A ladder of bounds on the lowest ¹Σ⁺, ³Σ⁺ and ³Π levels of Be₂Li⁹⁺ (line, R = 0.8 bohr)

Two electrons move in the continuum around fixed nuclei: Be(1), Be(2) and Li lie on a line in that order, with spacing R, where R = 0.8. In atomic units Ĥ = h₁ + h₂ + 1/r₁₂, with h = −∇²/2 − 4/r_Be(1) − 4/r_Be(2) − 3/r_Li. Energies omit the nuclear repulsion, 12/0.8 + 16/0.8 + 12/1.6 = 42.5. The point group is C∞v, of whose rotations about the z axis only multiples of 45° are used to sort the states. In each of the sectors ¹Σ⁺ (totally symmetric), ³Σ⁺ and ³Π (transforming like x), the levels are E₀ ≤ E₁ ≤ …, with each multiplet counted once. Enclose E₀.

Bounds are rounded outwards (lower ones and ρ down, upper ones up). Percentage gaps come from the printed numbers.

The simplest bound unites the centres. With the hydrogen-like g_A = −∇²/2 − 11/r_A, h = (4/11)g_Be(1) + (4/11)g_Be(2) + (3/11)g_Li, so dropping the repulsion and filling each g's shells gives at least −121 for singlets (1s²) and −75.625 for triplets (1s 2s). The states of h below −2.78 are counted by the eigenvalues above 1 of its Birman–Schwinger kernel. Expanding that in 1950 Sturmians, with a bound on the rest, shows that eigenvalue number 32 is at most 0.972, so there are only 31: 11×σ + 6×π + 3×δ + φ. Gaussian orbitals |i⟩ approximate those, and 3×π + 4×σ + δ more allow for correlation. Bounds on their residuals prove h ≥ Σ eᵢ|i⟩⟨i| − 2.78(1 − P), where P projects on all 43. These are the main ones used below, with their radius about the centre of charge, their mean inverse distance from each kind of centre (which shows where they sit) and their e:

orbital | √⟨r²⟩ | ⟨1/r_Be(1)⟩ | ⟨1/r_Be(2)⟩ | ⟨1/r_Li⟩ | e
1σ | 0.494 | 1.81 | 3.53 | 1.16 | −17.158
2σ | 0.765 | 3.38 | 1.84 | 1.05 | −14.099
3σ | 0.928 | 1.00 | 1.69 | 3.00 | −10.958
1π | 0.873 | 1.13 | 1.45 | 0.94 | −8.573
4σ | 1.2 | 1.05 | 1.20 | 0.82 | −6.864
2π | 1.2 | 1.04 | 1.00 | 0.98 | −6.280
3π | 1.7 | 0.70 | 0.86 | 0.67 | −4.700

¹Σ⁺ has 15·16/2 (σ⊗σ) + 9·10/2 (π⊗π) + 4·5/2 (δ⊗δ) + 1·2/2 (φ⊗φ) = 176 configurations. ³Σ⁺ has 15·14/2 (σ⊗σ) + 9·8/2 (π⊗π) + 4·3/2 (δ⊗δ) = 147 configurations. ³Π has 15·9 (σ⊗π) + 9·4 (π⊗δ) + 4·1 (δ⊗φ) = 175 configurations. Without repulsion a configuration has its bare energy, the sum of its e. A state with an electron outside P is only known to lie above −17.158 − 2.78 = −19.938, a ceiling on every bound from these orbitals. Bazley's projection restores part of the repulsion: by Cauchy–Schwarz, 1/r₁₂ is at least the operator that is (Q r₁₂ Q)⁻¹ on a set Q of configurations and 0 elsewhere, so that replacement lowers every level.

Alone in Q, a configuration is lifted by 1/⟨r₁₂⟩, which is less than its true ⟨1/r₁₂⟩, while the others stay at their bare energies. The lowest few are:

sector | configuration | bare | ⟨r₁₂⟩ | bare + 1/⟨r₁₂⟩ | ⟨1/r₁₂⟩
¹Σ⁺ | (1σ)² | −17.158 − 17.158 = −34.316 | 0.6197 | −32.70 | 2.21
¹Σ⁺ | 1σ 2σ | −17.158 − 14.099 = −31.257 | 0.6461 | −29.71 | 2.13
¹Σ⁺ | (2σ)² | −14.099 − 14.099 = −28.198 | 0.7948 | −26.94 | 1.98
¹Σ⁺ | 1σ 3σ | −17.158 − 10.958 = −28.116 | 0.9757 | −27.09 | 1.50
³Σ⁺ | 1σ 2σ | −17.158 − 14.099 = −31.257 | 0.9605 | −30.22 | 1.18
³Σ⁺ | 1σ 3σ | −17.158 − 10.958 = −28.116 | 1.032 | −27.15 | 1.12
³Σ⁺ | 2σ 3σ | −14.099 − 10.958 = −25.057 | 1.409 | −24.35 | 0.866
³Σ⁺ | 1σ 4σ | −17.158 − 6.864 = −24.022 | 1.185 | −23.18 | 0.975
³Π | 1σ 1π | −17.158 − 8.573 = −25.731 | 0.9760 | −24.71 | 1.20
³Π | 1σ 2π | −17.158 − 6.280 = −23.438 | 1.206 | −22.61 | 0.969
³Π | 2σ 1π | −14.099 − 8.573 = −22.672 | 1.071 | −21.74 | 1.09
³Π | 1σ 3π | −17.158 − 4.700 = −21.858 | 1.660 | −21.26 | 0.757

With Q made of all configurations of the lowest orbitals (28 s in all), each sector's first two levels are bounded as follows:

orbitals | size of Q in ¹Σ⁺ | E₀ ≥ | E₁ ≥ | size of Q in ³Σ⁺ | E₀ ≥ | E₁ ≥ | size of Q in ³Π | E₀ ≥ | E₁ ≥
1 | 1 | −32.703 | −31.257 | 0 | −31.257 | −28.116 | 0 | −25.731 | −23.438
2 | 3 | −32.628 | −29.645 | 1 | −30.216 | −28.116 | 0 | −25.731 | −23.438
3 | 6 | −32.568 | −29.619 | 3 | −30.181 | −27.123 | 0 | −25.731 | −23.438
5 | 7 | −32.555 | −29.619 | 3 | −30.181 | −27.123 | 3 | −24.699 | −23.438
8 | 13 | −32.532 | −29.594 | 7 | −30.179 | −27.121 | 8 | −24.677 | −22.607
12 | 25 | −32.516 | −29.545 | 16 | −30.152 | −27.096 | 14 | −24.672 | −22.605
18 | 47 | −32.502 | −29.531 | 34 | −30.150 | −27.087 | 36 | −24.638 | −22.592
31 | 94 | −32.492 | −29.513 | 73 | −30.142 | −27.079 | 87 | −24.626 | −22.566
37 | 134 | −32.455 | −29.445 | 109 | −30.122 | −27.063 | 131 | −24.617 | −22.533
43 | 176 | −32.399 | −29.385 | 147 | −30.112 | −27.041 | 175 | −24.583 | −22.530

For a normalized ψ of K symmetrized correlated Gaussians, λ = ⟨Ĥ⟩ is an upper bound and r = (Ĥ − λ)ψ is the residual. If λ < ρ ≤ E₁, then (Ĥ − E₀)(Ĥ − ρ) ≥ 0, which gives Temple's E₀ ≥ λ − ‖r‖²/(ρ − λ). Even with half its kinetic energy, h is certified to stay above −27. So with T the electrons' kinetic energy and any s > 0, Ĥ + c ≥ (T + s)/2 for c = 54 + s/2. Dividing the product by Ĥ + c discounts the residual's short wavelengths, and gives the weighted bound E₀ ≥ λ − μ(ρ + c)/(ρ − λ) for a certified μ ≥ 2⟨r|(T + s)⁻¹|r⟩. Both norms are rounded up far enough to cover the rounding of λ.

¹Σ⁺ has ρ = −29.385, s = 10 and c = 59:

K | λ | ‖r‖² | μ | Temple's bound | weighted bound | seconds
4 | −31.647 | 126 | 0.994 | −87.4 | −44.661 | 0.2
8 | −32.049 | 96.9 | 0.422 | −68.5 | −36.741 | 0.4
16 | −32.213 | 66.4 | 0.130 | −55.7 | −33.575 | 0.8
32 | −32.261 | 30.9 | 0.0268 | −43.1 | −32.537 | 1.5
64 | −32.2708 | 14.2 | 0.00365 | −37.20 | −32.3083 | 3.5
128 | −32.27210 | 5.63 | 0.000311 | −34.23 | −32.27530 | 9.7
256 | −32.272204 | 1.90 | 3.16×10⁻⁵ | −32.931 | −32.272529 | 34

In the last row ρ − λ = 2.887204, so the weighted bound subtracts 3.16×10⁻⁵·29.615/2.887204 ≤ 0.000325.

³Σ⁺ has ρ = −27.041, s = 10 and c = 59:

K | λ | ‖r‖² | μ | Temple's bound | weighted bound | seconds
4 | −29.553 | 135 | 0.793 | −83.3 | −39.642 | 0.1
8 | −29.897 | 106 | 0.356 | −67.1 | −33.881 | 0.3
16 | −30.039 | 60.6 | 0.102 | −50.3 | −31.127 | 0.7
32 | −30.081 | 36.0 | 0.0203 | −42.0 | −30.295 | 1.3
64 | −30.0886 | 14.4 | 0.00271 | −34.82 | −30.1171 | 3.2
128 | −30.08962 | 5.34 | 0.000242 | −31.85 | −30.09216 | 9.4
256 | −30.089707 | 2.18 | 2.33×10⁻⁵ | −30.805 | −30.089952 | 34

In the last row ρ − λ = 3.048707, so the weighted bound subtracts 2.33×10⁻⁵·31.959/3.048707 ≤ 0.000245.

³Π has ρ = −22.53, s = 10 and c = 59 (its Gaussians also reach ³Φ, which Bazley's bound puts above −19.977):

K | λ | ‖r‖² | μ | Temple's bound | weighted bound | seconds
4 | −24.175 | 57.5 | 0.489 | −59.2 | −35.017 | 0.2
8 | −24.433 | 48.8 | 0.216 | −50.1 | −28.573 | 0.5
16 | −24.523 | 31.2 | 0.0702 | −40.2 | −25.808 | 1.1
32 | −24.553 | 16.6 | 0.0161 | −32.76 | −24.844 | 2.3
64 | −24.5592 | 8.37 | 0.00290 | −28.69 | −24.6114 | 5.5
128 | −24.5602 | 3.46 | 0.000633 | −26.27 | −24.5716 | 16
256 | −24.56040 | 2.06 | 0.000147 | −25.58 | −24.56305 | 55

In the last row ρ − λ = 2.03040, so the weighted bound subtracts 0.000147·36.47/2.03040 ≤ 0.00265.

Here are the lower bounds together. In brackets is each one's gap to the best upper bound, relative to the ionization energy (the ion's ground energy, from a separate trial function, less this level's upper bound: −17.154 + 32.272 = 15.118 for ¹Σ⁺, −17.154 + 30.089 = 12.935 for ³Σ⁺, −17.154 + 24.560 = 7.406 for ³Π).

method | ¹Σ⁺ | ³Σ⁺ | ³Π
united centres | −121 (587%) | −75.625 (352%) | −75.625 (690%)
bare | −34.316 (14%) | −31.257 (9.0%) | −25.731 (16%)
Bazley, one configuration | −32.703 (2.8%) | −30.216 (0.98%) | −24.707 (2.0%)
Bazley, 43 orbitals | −32.399 (0.84%) | −30.112 (0.17%) | −24.583 (0.31%)
Temple | −32.931 (4.4%) | −30.805 (5.5%) | −25.58 (14%)
weighted | −32.272529 (0.0021%) | −30.089952 (0.0019%) | −24.56305 (0.036%)
E₀ ∈ | [−32.272529, −32.272204] | [−30.089952, −30.089707] | [−24.56305, −24.56040]

³Σ⁺ − ¹Σ⁺ is in [2.182252, 2.182822], and the first row whose bound on ³Σ⁺ proves that order is "bare". ³Π − ¹Σ⁺ is in [7.709154, 7.712129], and the first row whose bound on ³Π proves that order is "bare". Adding 42.5 for the centres puts ¹Σ⁺ above 10.227, at least 26.227 above separated ground-state Be³⁺ + Be³⁺ + Li³⁺ (−8 − 8 = −16). Adding 42.5 for the centres puts ³Σ⁺ above 12.410, at least 28.410 above separated ground-state Be³⁺ + Be³⁺ + Li³⁺. The lowest triplet is ³Σ⁺, as the same methods give ³Π ≥ −24.56305, ³Δ ≥ −21.519, ³Φ ≥ −19.977 and at least −19.938 in every other sector. The last trial functions have these means, which are not bounds (Σ runs over the electrons, and equivalent centres are averaged):

state | kinetic energy | r₁₂ | 1/r₁₂ | Σ1/r_Be(1) | Σ1/r_Be(2) | Σ1/r_Li
¹Σ⁺ | 14.154 | 0.711 | 1.872 | 3.995 | 6.374 | 2.274
³Σ⁺ | 17.136 | 0.993 | 1.140 | 5.150 | 5.241 | 2.267
³Π | 11.593 | 1.03 | 1.130 | 2.955 | 4.803 | 2.083